Weighted clusters for the spin-1/2 XY model on the breathing kagome lattice, J = (−1, −0.8), Δ = 0

Spins 1/2 sit on the infinite breathing kagome lattice. Its 2D cell has three sites (A1 to A3), and A2(1,−1) is A2 shifted by (1,−1) cells. Each cell's six bonds form two symmetry classes:
class 1, J₁ = −1: A1–A2, A1–A3, A2–A3 (making triangles)
class 2, J₂ = −0.8: A1–A2(1,−1), A1–A3(0,−1), A2–A3(−1,0) (making triangles)
H = Σ J (SˣᵢSˣⱼ + SʸᵢSʸⱼ + Δ SᶻᵢSᶻⱼ) counts each bond once, with Δ = 0 and ħ = 1. Bound the ground-state energy per site, e.

Bounds are rounded outwards (lower ones down, upper ones up). Unless stated otherwise, gaps and percentages come from the printed numbers.

Let t₁, t₂ be the means of ⟨SˣSˣ + SʸSʸ⟩ over each class and z₁, z₂ those of ⟨SᶻSᶻ⟩ over each class. Then e = −t₁ − 0.8 t₂. One bond splits by its total Sᶻ, with levels −0.5, 0.5, 0 in class 1; −0.4, 0.4, 0 in class 2. Term by term, e ≥ −0.5 − 0.4 = −0.9000.

Any state bounds e from above. These repeat a unit along the given cell vectors, perhaps with commuting or disjoint gates on top, so that interval arithmetic can evaluate them on the infinite lattice.
optimized unit | repeated by | e ≤
three unentangled spins | (1,0) (0,1) | −0.45 + 10⁻⁶
three spins with 6 commuting gates exp(−iθSᶻSᶻ), one a bond, in local axes | (1,0) (0,1) | −0.4932
one 15-site cluster | (2,−3) (1,1) | −0.4873
one 12-site cluster joined by three 4-site gates | (2,−2) (1,1) | −0.4963

For Anderson's cluster bound, spread one cell's total couplings, −3 for t₁, −2.4 for t₂, 0 for z₁ and 0 for z₂, over the matching terms in a cluster, to make an operator W. Averaged over its symmetry copies, ⟨W⟩ = 3e in the ground state, so e ≥ λ/3 for its lowest eigenvalue λ. The weights can be tuned, and other terms added with weights that cancel over equivalent places, since neither changes that average. These are six of 50 clusters tried with tuned weights, each the best trade-off of bound and simplicity in its size range, except IV, picked as a weaker contrast:
I, A1 with its four neighbours: A1, A2, A3, A3(0,−1), A2(1,−1)
II, a class-2 triangle with five of its six neighbours: A1, A3(0,−1), A2(1,−1), A2, A3, A1(0,−1), A2(0,−1), A1(1,−1)
III, a class-2 triangle with its six neighbours: A1, A3(0,−1), A2(1,−1), A2, A3, A1(0,−1), A2(0,−1), A1(1,−1), A3(1,−1)
IV, a hexagon with three of its six neighbours: A1, A2, A3(−1,0), A1(−1,0), A2(0,−1), A3(0,−1), A1(−1,1), A2(1,−1), A3(−1,−1)
V, a hexagon with its six neighbours: A1, A2, A3(−1,0), A1(−1,0), A2(0,−1), A3(0,−1), A1(−1,1), A2(1,−1), A3(−1,−1), A3, A1(0,−1), A2(−1,0)
VI, A1 with its four neighbours and nine further sites: A1, A3(0,−1), A2(1,−1), A1(0,−1), A1(1,−1), A2(1,−2), A3(1,−2), A1(1,−2), A2, A3, A2(0,−1), A3(1,−1), A3(0,−2), A2(2,−2)

The table has certified lower bounds on e, with the number of free weights in brackets. The gap is from a row's best bound to the best trial state's energy, relative to that energy's magnitude, 0.4963.
cluster | sites | bonds by class | equal weights | tuned weights | added pair terms | added four-site terms | gap | seconds
I | 5 | 3+3 | −0.5672 | −0.5479 (4) | none free | none free | 10% | 0.1
II | 8 | 7+3 | −0.5513 | −0.5304 (16) | −0.5261 (42) | not run | 6.0% | 0.6
III | 9 | 9+3 | −0.5427 | −0.5215 (2) | none free | none free | 5.1% | 0.5
IV | 9 | 3+9 | −0.5856 | −0.5754 (2) | none free | none free | 16% | 0.3
V | 12 | 9+9 | −0.5311 | −0.5183 (4) | −0.5168 (8) | not run | 4.1% | 1
VI | 14 | 12+9 | −0.5298 | −0.5143 (20) | −0.5102 (68) | not run | 2.8% | 27
On VI, tuned weights close 46% of the gap from −0.5298 and added pair terms 12%. The 8 sites of II beat the 9 of IV by 0.0493.

Number the sites of V from 1 to 12. Each row's terms share its weight evenly.
for | terms | equal weight | mean in a ground state of that W | tuned weight
t₁ | 1–2, 3–4, 5–6 | −1 | 0.275 | −2.6
t₁ | 1–10, 2–10, 3–12, 4–12, 5–11, 6–11 | −2 | 0.317 | −0.4
t₂ | 1–6, 2–3, 4–5 | −0.8 | 0.251 | −2.1
t₂ | 1–8, 2–7, 3–7, 4–9, 5–9, 6–8 | −1.6 | 0.302 | −0.3
z₁ | 1–2, 3–4, 5–6 | 0 | −0.041 | −1.2
z₁ | 1–10, 2–10, 3–12, 4–12, 5–11, 6–11 | 0 | −0.074 | 1.2
z₂ | 1–6, 2–3, 4–5 | 0 | −0.030 | −0.9
z₂ | 1–8, 2–7, 3–7, 4–9, 5–9, 6–8 | 0 | −0.064 | 0.9
Equal weights let t₁ be 0.275 on 1–2 but 0.317 on the equivalent 1–10. Tuning gives these two terms the weights −0.87 and −0.067, and both means become 0.297 in a mixture of the tuned W's lowest states. For total Sᶻ = 0, 1, 2, 3, 4, W's lowest levels are −1.5550, −1.5481, −1.5168, −1.3966, −1.0976, and no other sector goes below the least of them. With these rounded weights, interval Cholesky factorization proves W ≥ −1.5550, so e ≥ −0.5184. The table's −0.5183 comes from a separate certificate, with the weights tuned to seven decimals.

That optimum still tells apart operators that the lattice makes equivalent. Added terms equalize the sets (a) and (b) in turn, each the best of up to four tried, using two of the four further free weights.
set | added terms | mean just before its turn | weight
(a) | SˣSˣ + SʸSʸ on 1–3, 1–5, 2–4, 2–6, 3–5, 4–6 | 0.240 | −0.8
(a) | SˣSˣ + SʸSʸ on 7–10, 7–12, 8–10, 8–11, 9–11, 9–12 | 0.252 | 0.8
(b) | Sᶻ₁Sᶻ₃, Sᶻ₁Sᶻ₅, Sᶻ₂Sᶻ₆, Sᶻ₂Sᶻ₄, Sᶻ₄Sᶻ₆, Sᶻ₃Sᶻ₅ | −0.011 | −0.4
(b) | Sᶻ₇Sᶻ₁₀, Sᶻ₇Sᶻ₁₂, Sᶻ₈Sᶻ₁₀, Sᶻ₈Sᶻ₁₁, Sᶻ₉Sᶻ₁₁, Sᶻ₉Sᶻ₁₂ | −0.002 | 0.4
The eight earlier weights are now −1.5, −1.5, −1.1, −1.3, 0, 0, 0.1, −0.1. With this rounding, W ≥ −1.5504, so e ≥ −0.5168, a gain of 0.0016. With unrounded weights, the two steps bring 55% and 45% of the gain.

The best lower bound is the table's entry for VI with added pair terms, whose certificate isn't printed. So −0.5102 ≤ e ≤ −0.4963, which is 0.0463 to 0.0602 below the unentangled state's −0.45. Quantum Monte Carlo on 972 sites at temperature 1/40 gives an uncertified −0.4998 ± 0.0002, 75% of the way from the lower bound to the upper.
uncertified mean | optimum of cluster VI | best trial state | difference × coefficient in e
t₁ | 0.2929 | 0.2873 | 0.0056
t₂ | 0.2716 | 0.2614 | 0.0082
z₁ | −0.0518 | −0.0486 | 0.0000
z₂ | −0.0394 | −0.0349 | 0.0000
The last column adds up to 0.0138, which differs from cluster VI's gap of 0.0139 owing to rounding.

Retuning cluster V, without added terms, at other values of Δ gives these bounds, beside its uncertified means:
Δ | e ≥ | t₁ | t₂ | z₁ | z₂
−0.6 | −0.5770 | 0.30 | 0.27 | −0.06 | −0.05
−0.4 | −0.5564 | 0.30 | 0.27 | −0.06 | −0.05
−0.2 | −0.5368 | 0.30 | 0.27 | −0.06 | −0.05
0.2 | −0.5012 | 0.30 | 0.28 | −0.05 | −0.04
0.4 | −0.4855 | 0.29 | 0.28 | −0.05 | −0.04
0.8 | −0.4596 | 0.28 | 0.28 | −0.03 | −0.03
Used as a trial state at another Δ, the original ground state has energy e + (−z₁ − 0.8 z₂)(Δ), which can't be below that row's bound. Since e ≤ −0.4963, Δ = 0.8 gives z₁ + 0.8 z₂ ≤ (−0.4596 + 0.4963)/(−0.8) ≤ −0.045 and Δ = −0.6 gives z₁ + 0.8 z₂ ≥ (−0.5770 + 0.4963)/0.6 ≥ −0.135.